A sum of squares for a compass model on a hexagon

Each site has a spin ½ with Pauli matrices X, Y, Z, and a string is a product of these. Enclose the lowest eigenvalue E₀ of
  (a) H = −Z₁Z₂ − X₁X₆ − X₂X₃ − Z₃Z₄ − X₄X₅ − Z₅Z₆
  (b) H = −2Z₁Z₂ − 3Y₁Y₆ − 2X₂X₃ − 2Z₃Z₄ − 3Y₄Y₅ − X₅X₆

Bounds are rounded outwards (lower ones down, upper ones up). Unless stated otherwise, percentages come from the rounded numbers as printed.

(a) Giving each term its own lowest eigenvalue, E₀ ≥ −6. The aim is to write the energy as a constant plus squares A†A, whose means cannot be negative. H is unchanged by the site permutations (1 3 5)(2 4 6) and (1 2)(3 6)(4 5). Average the ground state over the group that these generate, and write ≃ between operators that then have equal means. Then H ≃ −3Z₁Z₂ − 3X₁X₆. In A†A, two strings with real coefficients leave a cross term only if they commute, and a relative factor i reverses that. Take
  A₁ = 2 − 3X₂X₃ − 2iX₂Y₃Z₄ − iY₁Z₂X₆
    A₁†A₁ = 18 − 12X₂X₃ − 12Z₃Z₄ + 6Y₁Y₂X₃X₆ ≃ 18 − 12X₁X₆ − 12Z₁Z₂ + 6Y₁Y₂X₃X₆
  A₂ = 2Z₅ − 2Z₆ − iX₄Y₅ + iX₁Y₆
    A₂†A₂ = 10 − 8Z₅Z₆ − 4X₄X₅ − 4X₁X₆ − 2X₁X₄Y₅Y₆ ≃ 10 − 8Z₁Z₂ − 8X₁X₆ − 2Y₁Y₂X₃X₆
Let W = A₁†A₁ + 3A₂†A₂, and compare it with the energy term by term:
operator | coefficient in W | in 12H
Z₁Z₂ | −12 + 3·(−8) = −36 | −36
X₁X₆ | −12 + 3·(−8) = −36 | −36
Y₁Y₂X₃X₆ | 6 + 3·(−2) = 0 | 0
1 | 18 + 3·10 = 48 | 0
So 12H ≃ W − 48. As ⟨W⟩ ≥ 0, E₀ ≥ −4.

For an upper bound, take these blocks side by side (unnormalized, with Z = 1 on ↑):
  |↑↓⟩ + 4|↓↑⟩ on sites 1 and 6, with ⟨Z₁⟩ = −15/17, ⟨Z₆⟩ = 15/17, ⟨X₁X₆⟩ = 8/17
  |↑↓⟩ + 4|↓↑⟩ on sites 2 and 3, with ⟨Z₂⟩ = −15/17, ⟨Z₃⟩ = 15/17, ⟨X₂X₃⟩ = 8/17
  4|↑↑⟩ + |↓↓⟩ on sites 4 and 5, with ⟨Z₄⟩ = ⟨Z₅⟩ = 15/17, ⟨X₄X₅⟩ = 8/17
A term's mean is the product of its parts' means in the blocks. This gives ⟨H⟩ = −(−15/17)·(−15/17) − 8/17 − 8/17 − (15/17)·(15/17) − 8/17 − (15/17)·(15/17) = −1083/289 ≤ −3.7474.

Hence −4 ≤ E₀ ≤ −3.7474, a gap of 6.7% of the trial energy's depth below the spectrum's mean (at 0). Numerically (uncertified) E₀ ≈ −4.0000, so the upper bound has all of the slack.

(b) Term by term, E₀ ≥ −13. H is unchanged by the site permutation (1 4)(2 3)(5 6). Average the ground state over the group that this generates, and write ≃ between operators that then have equal means. Then H ≃ −4Z₁Z₂ − 6Y₁Y₆ − 2X₂X₃ − X₅X₆. Take
  A₁ = 2 − 5Z₁Z₂ + 4iZ₁Y₂X₃ + iY₁X₅Z₆
    A₁†A₁ = 46 − 20Z₁Z₂ − 40X₂X₃ − 10X₁Z₂X₅Z₆
  A₂ = 12Y₄ − 10Y₅ − 5iZ₃X₄ − 2iZ₅X₆
    A₂†A₂ = 273 − 240Y₄Y₅ − 120Z₃Z₄ − 40X₅X₆ + 20Z₃X₄Z₅X₆ ≃ 273 − 240Y₁Y₆ − 120Z₁Z₂ − 40X₅X₆ + 20X₁Z₂X₅Z₆
Let W = 2A₁†A₁ + A₂†A₂:
operator | in W | in 40H
Z₁Z₂ | 2·(−20) − 120 = −160 | −160
Y₁Y₆ | −240 | −240
X₂X₃ | 2·(−40) = −80 | −80
X₅X₆ | −40 | −40
X₁Z₂X₅Z₆ | 2·(−10) + 20 = 0 | 0
1 | 2·46 + 273 = 365 | 0
So 40H ≃ W − 365. Thus E₀ ≥ −73/8 = −9.125.

For an upper bound, take these blocks side by side:
  3|↑↑↑⟩ + 3|↑↑↓⟩ − 2|↑↓↑⟩ − 2|↑↓↓⟩ + 2|↓↑↑⟩ − 2|↓↑↓⟩ − 3|↓↓↑⟩ + 3|↓↓↓⟩ on sites 1, 2 and 6, with ⟨X₂⟩ = −12/13, ⟨X₆⟩ = 0, ⟨Y₁Y₆⟩ = 12/13, ⟨Z₁Z₂⟩ = 5/13
  3|↑↑↑⟩ − 2|↑↓↓⟩ − 2|↓↑↑⟩ + 3|↓↓↓⟩ on sites 3, 4 and 5, with ⟨X₃⟩ = −12/13, ⟨X₅⟩ = 0, ⟨Z₃Z₄⟩ = 5/13, ⟨Y₄Y₅⟩ = 12/13
This gives ⟨H⟩ = −2·(5/13) − 3·(12/13) − 2·(−12/13)·(−12/13) − 2·(5/13) − 3·(12/13) = −1484/169 ≤ −8.7810.

Hence −9.125 ≤ E₀ ≤ −8.7810, a gap of 3.9% of the trial energy's depth below the spectrum's mean (at 0). Numerically E₀ ≈ −9.0582, so the upper bound has 81% of the slack. Of the unrounded lower bound's slack in the ground state, in shares rounded to add up, the squares in turn hold 48%, 52%.